An off-centre donor in a parabolic wire

The confinement has ω_x = 0.25 and ω_y = 0.25. In effective atomic units and without spin, H = ½p² + 0.03125(x − 3)² + 0.03125y² − 1/r. Enclose E, the second level with odd parity under y → −y and even parity under z → −z, in the 3D continuum.

Bounds, including intermediate ones, are rounded outwards (lower ones down, upper ones up). Gaps and percentages come from the printed numbers.

Expanded, H = H₀ − 1/r with H₀ = ½p² + 0.03125ρ² − 0.1875x + 9/32, where ρ² = x² + y². Its normal modes have Ω = 0.25 along x; Ω = 0.25 along y, with one quantum of 0.25 for the odd parity, and motion along z is free. So its spectrum in the sector starts at E₀ = 0.5.

Dropping the harmonic terms leaves the Coulomb level n = 3, so E ≥ −1/18. Giving 0.205p² to the attraction puts its level n = 3 at −(1/18)/0.41. Then H₀ − 0.205p² starts at 0.5·√0.59 ≥ 0.38405. Together, E ≥ 0.24854.

To prove E ≥ ε, show that H − ε has at most one negative eigenvalue. For a share t of the kinetic energy, write H − ε = [t(p² + λ²)/2 − 1/r] + W. The bracket is diagonal in the Sturmians, which are Coulomb functions with the common exponent λ and ⟨1/r⟩ = 1. Its entries are tλn − 1, with n = radial nodes + ℓ + 1, so only the first few are negative. If W ≥ 0, then W ≥ WP(PWP)⁻¹PW for any projector P (Aronszajn), and with P on a few Sturmians that leaves a finite matrix.

Now P takes all Sturmians with n ≤ N. The upper bound is Rayleigh–Ritz's in the same shells, with its own λ, and both are checked in interval arithmetic.
N | functions | λ | t | lower | upper | gap/binding | seconds, given λ
3 | 3 | 0.95 | 0.3 | 0.28 | 0.79 | 5.6 | 0.01
4 | 7 | 0.95 | 0.25 | 0.320 | 0.62 | 3.3 | 0.01
6 | 22 | 0.95 | 0.19 | 0.364 | 0.506 | 1.6 | 0.02
8 | 50 | 1.2 | 0.115 | 0.387 | 0.452 | 0.72 | 0.04
11 | 125 | 1.2 | 0.101 | 0.4013 | 0.422 | 0.23 | 0.1
15 | 308 | 1.2 | 0.097 | 0.4052 | 0.4116 | 0.071 | 0.3
18 | 525 | 1.5 | 0.067 | 0.4069 | 0.4096 | 0.030 | 0.9
The binding energy obeys 0.0904 ≤ E₀ − E ≤ 0.0931, and relative gaps use its lower end. The earlier lower bounds fall short of the best upper one by 515% (free atom) and 178% (shared kinetic energy).

Keeping only the lowest angular momenta, at N = 15 and the same λ, with t searched afresh:
max ℓ | its weight in ψ at N = 18 (uncertified) | lower | upper
1 | 0.1072 | 0.28 | 0.95
2 | 0.0430 | 0.28 | 0.68
3 | 0.2073 | 0.323 | 0.57
4 | 0.1787 | 0.352 | 0.52
5 | 0.1471 | 0.371 | 0.487

The best Ritz function's moments (uncertified) are ⟨1/r⟩ ≈ 0.153, ⟨x²⟩ ≈ 10.1, ⟨y²⟩ ≈ 5.82, ⟨z²⟩ ≈ 56.2 and ⟨x⟩ ≈ 2.81.

Other levels, bounded the same way:
sector | level | lower | upper | level − E ≥ | ≤
even in y, even in z | 1 | −0.214746 | −0.214734 | −0.624346 | −0.621634
even in y, odd in z | 1 | 0.094534 | 0.094621 | −0.315066 | −0.312279
odd in y, odd in z | 1 | 0.36578 | 0.36636 | −0.04382 | −0.04054
odd in y, even in z | 1 | 0.253937 | 0.253941 | −0.155663 | −0.152959

Varying a factor on the confining frequencies:
factor | E₀ | binding at least | at most
0.3 | 0.15 | 0.094859 | 0.094862
0.7 | 0.35 | 0.0913 | 0.0929
1 | 0.5 | 0.0904 | 0.0931